Frustrating spins 2 and 5/2 on a 2×3 grid

Sites 1, 3, 4, 6 have spin s = 2; sites 2, 5 have spin s = 5/2. H = Σ J Sᵢ·Sⱼ over 7 bonds:
J = 1 on 1–2, 2–3, 4–5, 5–6
J = −1 on 1–4, 3–6
J = x on 2–5
As x rises from 0, bound the first point x* at which the ground state's total spin changes.

Bounds are rounded outwards (lower ones down, upper ones up), and the intercepts and slopes of the states' lines are rounded up. Percentages come from the printed bounds.

Write H = A + xB. For x ≤ 0, Lieb–Mattis applies to the sublattices {1,3,4,6} and {2,5}, of spins 4×2 = 8 and 2×5/2 = 5, so S = 3. Let E be the lowest energy with S = 3, and F that of the other 13 sectors. Certified diagonalization (0.1 s) gives, at x = 0:
S | multiplets | energy ≥ | slope ⟨B⟩ ≤
0 | 75 | −23.920 | 5.560
1 | 211 | −26.500 | 5.584
2 | 311 | −29.088 | 5.590
3 | 363 | −31.690 | 5.562
4 | 365 | −29.549 | 5.673
5 | 325 | −26.908 | 5.710
6 | 260 | −23.762 | 5.763
The 7 sectors left out have energy ≥ −20.118.

Split B into solvable pieces:
  S₂·S₅ ≥ −(5/2)×(5/2 + 1) = −8.75
So B ≥ −8.75. By Weyl, F ≥ −29.549 − 8.75x while E's state at x = 0 gives E ≤ −31.689 + 5.562x, so x* ≥ 2.14/14.312 ≥ 0.149.

E and F are concave, so they lie above their chords and below their states' lines ⟨A⟩ + x⟨B⟩. The spin holds while one of E's lines is under F's chords, and has changed once one of F's lines is under E's chords. A coarse scan first finds the spin changed at x = 1, so start there.
x = 1: E ≥ −27.515 with line −27.729 + 0.216x, and F ≥ −28.766 (S = 4) with line −26.801 − 1.964x.
  −31.689 + 5.562x minus F's chord is −2.14 at 0 and 2.639 at 1, so x* ≥ 1×2.14/4.779 ≥ 0.44.
  −26.801 − 1.964x minus E's chord is 4.889 at 0 and −1.25 at 1, so x* ≤ 1×4.889/6.139 ≤ 0.80.
x = 0.6: E ≥ −28.62 with line −31.229 + 4.35x, and F ≥ −28.267 (S = 4) with line −27.872 − 0.657x.
  [0, 0.6] is safe: at worst, at 0.6, −28.619 < −28.267.
  −31.229 + 4.35x minus F's chord is −0.352 at 0.6 and 1.887 at 1, so x* ≥ 0.6 + 0.4×0.352/2.239 ≥ 0.662.
  −27.872 − 0.657x minus E's chord is 0.3538 at 0.6 and −1.014 at 1, so x* ≤ 0.6 + 0.4×0.3538/1.3678 ≤ 0.704.
x = 0.72: E ≥ −28.135 with line −30.781 + 3.677x, and F ≥ −28.364 (S = 4) with line −27.664 − 0.971x.
  −30.781 + 3.677x minus F's chord is −0.3078 at 0.6 and 0.23044 at 0.72, so x* ≥ 0.6 + 0.12×0.3078/0.53824 ≥ 0.6686.
  −27.664 − 0.971x minus E's chord is 0.3734 at 0.6 and −0.22812 at 0.72, so x* ≤ 0.6 + 0.12×0.3734/0.60152 ≤ 0.6745.
x = 0.67: E ≥ −28.327 with line −31.0036 + 3.9951x, and F ≥ −28.3189 (S = 4) with line −27.7606 − 0.8331x.
  [0.6, 0.67] is safe: at worst, at 0.67, −28.326 < −28.319.
  −31.0036 + 3.9951x minus F's chord is −0.007983 at 0.67 and 0.236872 at 0.72, so x* ≥ 0.67 + 0.05×0.007983/0.244855 ≥ 0.6716.
  −27.7606 − 0.8331x minus E's chord is 0.008223 at 0.67 and −0.225432 at 0.72, so x* ≤ 0.67 + 0.05×0.008223/0.233655 ≤ 0.6718.

So 0.6716 ≤ x* ≤ 0.6718. The width is 0.030% of the lower end, and Weyl's bound reached 22% of that end. Classical spins start to cant near 0.492. Further diagonalization finds a ground state with S = 4 at x = 0.674 and 1; S = 5 at x = 1.5 and 2; S = 6 at x = 3; S = 7 at x = 5; S = 0 at x = 10.